Landau levels with both Rashba and Dresselhaus coupling

An electron in the continuum plane has H = ½π² + 0.6(σ_xπ_y − σ_yπ_x) + 0.3(σ_xπ_x − σ_yπ_y) − ½σ_z, with π = p + (−y, x) for a field B = 2, Pauli matrices σ and ħ = m = e = 1. With n the Landau index, the parity (−1)ⁿσ_z is conserved. Enclose E, the lowest Landau level of parity +1.

Bounds, including intermediate ones, are rounded outwards (lower ones down, upper ones up). Relative gaps and percentages come from the printed numbers.

The state (n, σ_z) has energy 2(n + ½) − ½σ_z. The Rashba term joins (n, ↑) to (n + 1, ↓), with the squared element 2·2·0.6²(n + 1) = 1.44(n + 1). The Dresselhaus term joins (n, ↓) to (n + 1, ↑), with 0.36(n + 1). The sector is a chain with energies aᵢ and bonds bᵢ from i to i + 1:
i | n, spin | aᵢ | bᵢ²
0 | 0, ↑ | 0.5 | 1.44
1 | 1, ↓ | 3.5 | 0.72
2 | 2, ↑ | 4.5 | 4.32
3 | 3, ↓ | 7.5 | 1.44
4 | 4, ↑ | 8.5 | 7.2
5 | 5, ↓ | 11.5 | 2.16
6 | 6, ↑ | 12.5 | 10.08
7 | 7, ↓ | 15.5 | 2.88

Completing the square on the lowering operator leaves 1 − 0.5 − 0.72 = −0.22 for ↑ and 1 + 0.5 − 0.18 = 1.32 for ↓, so H ≥ −0.22.

Cutting the chain gives upper bounds. For lower bounds, Cauchy–Schwarz trades each bond b of the tail for shifts −w and −b²/w of its two sites. If the tail then stays above ε, there are at most as many levels below ε as negative pivots dᵢ = aᵢ − ε − bᵢ²/dᵢ₊₁.

Keep 3 sites, with w alternating between 0.72 and 0.19 from b₂ on. Site 3 becomes 7.5 − 0.19 − 4.32/0.72 ≥ 1.3100, and site 4 becomes 8.5 − 0.72 − 1.44/0.19 ≥ 0.2010. Every two sites these rise by 0 and 0.21. At ε = 0.0568:
  d₂ = 4.4432 − 0.72 ≈ 3.7232
  d₁ = 3.4432 − 0.72/3.7232 ≈ 3.249818
  d₀ = 0.4432 − 1.44/3.249818 ≈ 0.000098
With no negative pivots, E ≥ 0.0568. The plain cut at ε = 0.0607 has
  d₂ = 4.4393
  d₁ = 3.4393 − 0.72/4.44 ≈ 3.2771
  d₀ = 0.4393 − 1.44/3.2771 ≈ −0.00011
With one negative pivot, E ≤ 0.0607.

Keep 6 sites, with w alternating between 0.19 and 0.72 from b₅ on. Site 6 becomes 12.5 − 0.72 − 2.16/0.19 ≥ 0.41157894, and site 7 becomes 15.5 − 0.19 − 10.08/0.72 ≥ 1.31000000. Every two sites these rise by 0.21 and 0. At ε = 0.05763295:
  d₅ = 11.44236705 − 0.19 ≈ 11.252367
  d₄ = 8.44236705 − 7.2/11.252367 ≈ 7.8025017
  d₃ = 7.44236705 − 1.44/7.8025017 ≈ 7.25781086
  d₂ = 4.44236705 − 4.32/7.25781086 ≈ 3.847146248
  d₁ = 3.44236705 − 0.72/3.847146248 ≈ 3.2552153397
  d₀ = 0.44236705 − 1.44/3.2552153397 ≈ 0.0000000021
With no negative pivots, E ≥ 0.05763295. The plain cut at ε = 0.05763308 has
  d₅ = 11.44236692
  d₄ = 8.44236692 − 7.2/11.442367 ≈ 7.813126
  d₃ = 7.44236692 − 1.44/7.813126 ≈ 7.2580617
  d₂ = 4.44236692 − 4.32/7.2580617 ≈ 3.84716669
  d₁ = 3.44236692 − 0.72/3.84716669 ≈ 3.255216204
  d₀ = 0.44236692 − 1.44/3.255216204 ≈ −0.000000010
With one negative pivot, E ≤ 0.05763308.

In exact arithmetic, with gaps relative to the cyclotron energy 2:
sites | first w | lower | upper | relative gap | seconds
1 | 0.72 | −0.23 | 0.51 | 0.37 | 0.03
2 | 0.2 | 0.056 | 0.080 | 0.012 | 0.03
3 | 0.72 | 0.0568 | 0.0607 | 0.0020 | 0.03
4 | 0.19 | 0.057630 | 0.057718 | 4.4e-5 | 0.04
5 | 0.72 | 0.0576320 | 0.0576396 | 3.8e-6 | 0.03
6 | 0.19 | 0.05763295 | 0.05763308 | 6.5e-8 | 0.04

The eigenstate's weights on sites 0 to 5 are about 0.8748, 0.1189, 0.0058, 4.7e-4, 1.1e-5 and 6.4e-7 (uncertified). They give ⟨σ_z⟩ ≈ 0.761. Second-order perturbation theory from site 0 gives 0.5 − 1.44/3 ≈ 0.0200, which is below the best lower bound by 1.9% of 2.

The first three levels of each parity:
parity | level | lower | upper
+1 | 1 | 0.05763 | 0.05764
+1 | 2 | 2.89702 | 2.89703
+1 | 3 | 4.36055 | 4.36056
−1 | 1 | 1.03897 | 1.03898
−1 | 2 | 2.13104 | 2.13105
−1 | 3 | 4.70145 | 4.70146
The ground level has parity +1, and the first gap lies between 0.98133 and 0.98135, against 1 without spin–orbit coupling.